Inner projections for two particles on a sphere around a magnetic monopole, with softened dipolar repulsion

Two charged particles on a sphere that is pierced evenly by two flux quanta have H = ½(π₁² + π₂²) + V, with V = 10/(1 + r³) along the chord r, for unit radius. The π are kinetic momenta, every Landau level is kept, and there is no Zeeman term. E is the lowest level with total angular momentum 0, whose states are spatially symmetric.

Bounds are rounded outwards (lower ones down, upper ones up). Gaps come from the printed numbers.

Write the state as f(r) times the free state in the lowest Landau level. On f, H = 1 + K + V, and means ⟨…⟩ have the weight r⁵ on [0, 2]. Here Krᵏ = ¼k(k + 6) rᵏ − k(k + 4) rᵏ⁻², so Kr² = −12 + 4r² and Kr³ = −21r + (27/4)r³. Its levels are 0, 4, 10, … ⟨Krᵏ⟩ = 0 and ⟨r⟩ = 12/7 give ⟨r²⟩ = 3, ⟨r³⟩ = 16/3, ⟨r⁴⟩ = 48/5, ⟨r⁵⟩ = 192/11, ⟨r⁶⟩ = 32, ⟨r⁷⟩ = 768/13, ⟨r⁸⟩ = 768/7 and ⟨r⁹⟩ = 1024/5.

Schwarz's inequality gives V ≥ |g⟩⟨g|/⟨g²/V⟩ for any g. Choosing g = (K − ε)f makes this weaker repulsion solvable: it lifts as many of K's levels above ε as the quadratic form G = ⟨fg⟩ + ⟨g²/V⟩ has negative directions. Try f = 1, with Kf = 0 and 1/V = (1 + r³)/10:
⟨(1 + r³)f²⟩ = ⟨1 + r³⟩ = 1 + 16/3 = 19/3.
So G = (19/30)ε² − ε, negative from 0 to 1.579. Hence E − 1 ≥ 1.578.

At ε = 1.683, one level must be lifted:
f = 1 + 1.1r² − 0.18r³
g = −14.883 + 3.78r + 2.5487r² − 0.91206r³
⟨fg⟩ ≈ ⟨−14.883 + 3.78r − 13.8226r² + 5.92488r³ + 2.12317r⁴ − 1.462032r⁵ + 0.1641708r⁶⟩ ≈ −18.15465
⟨g²/V⟩ ≈ ⟨22.150369 − 11.251548r − 6.1576204r² + 26.792024r³ − 11.291478r⁴ − 6.6225339r⁵ + 4.7248403r⁶ − 0.039930191r⁷ − 0.46491346r⁸ + 0.083185344r⁹⟩ ≈ 18.15307.
G ≈ −0.00158 < 0, so E − 1 ≥ 1.683. Bazley's projection on 1, 2, 4, 8 and 16 of K's eigenfunctions gives 1.578, 1.6803, 1.6831551, 1.683163554 and 1.683163599.

Building f from the first n of 1, r², r³, …, with Rayleigh–Ritz in the same, encloses E − 1. Gaps are relative to V's shift of this level, about 1.68.
n | lower | upper | gap | time
2 | 1.6803 | 1.6841 | 0.23% | 9 ms
3 | 1.683141 | 1.683169 | 0.0017% | 10 ms
4 | 1.683143 | 1.683167 | 0.0014% | 10 ms
6 | 1.68316346 | 1.68316362 | 9.5×10⁻⁶% | 20 ms
8 | 1.6831635968 | 1.6831635999 | 1.8×10⁻⁷% | 40 ms
So, with Bazley's lower bound, 2.683163599 ≤ E ≤ 2.6831635999.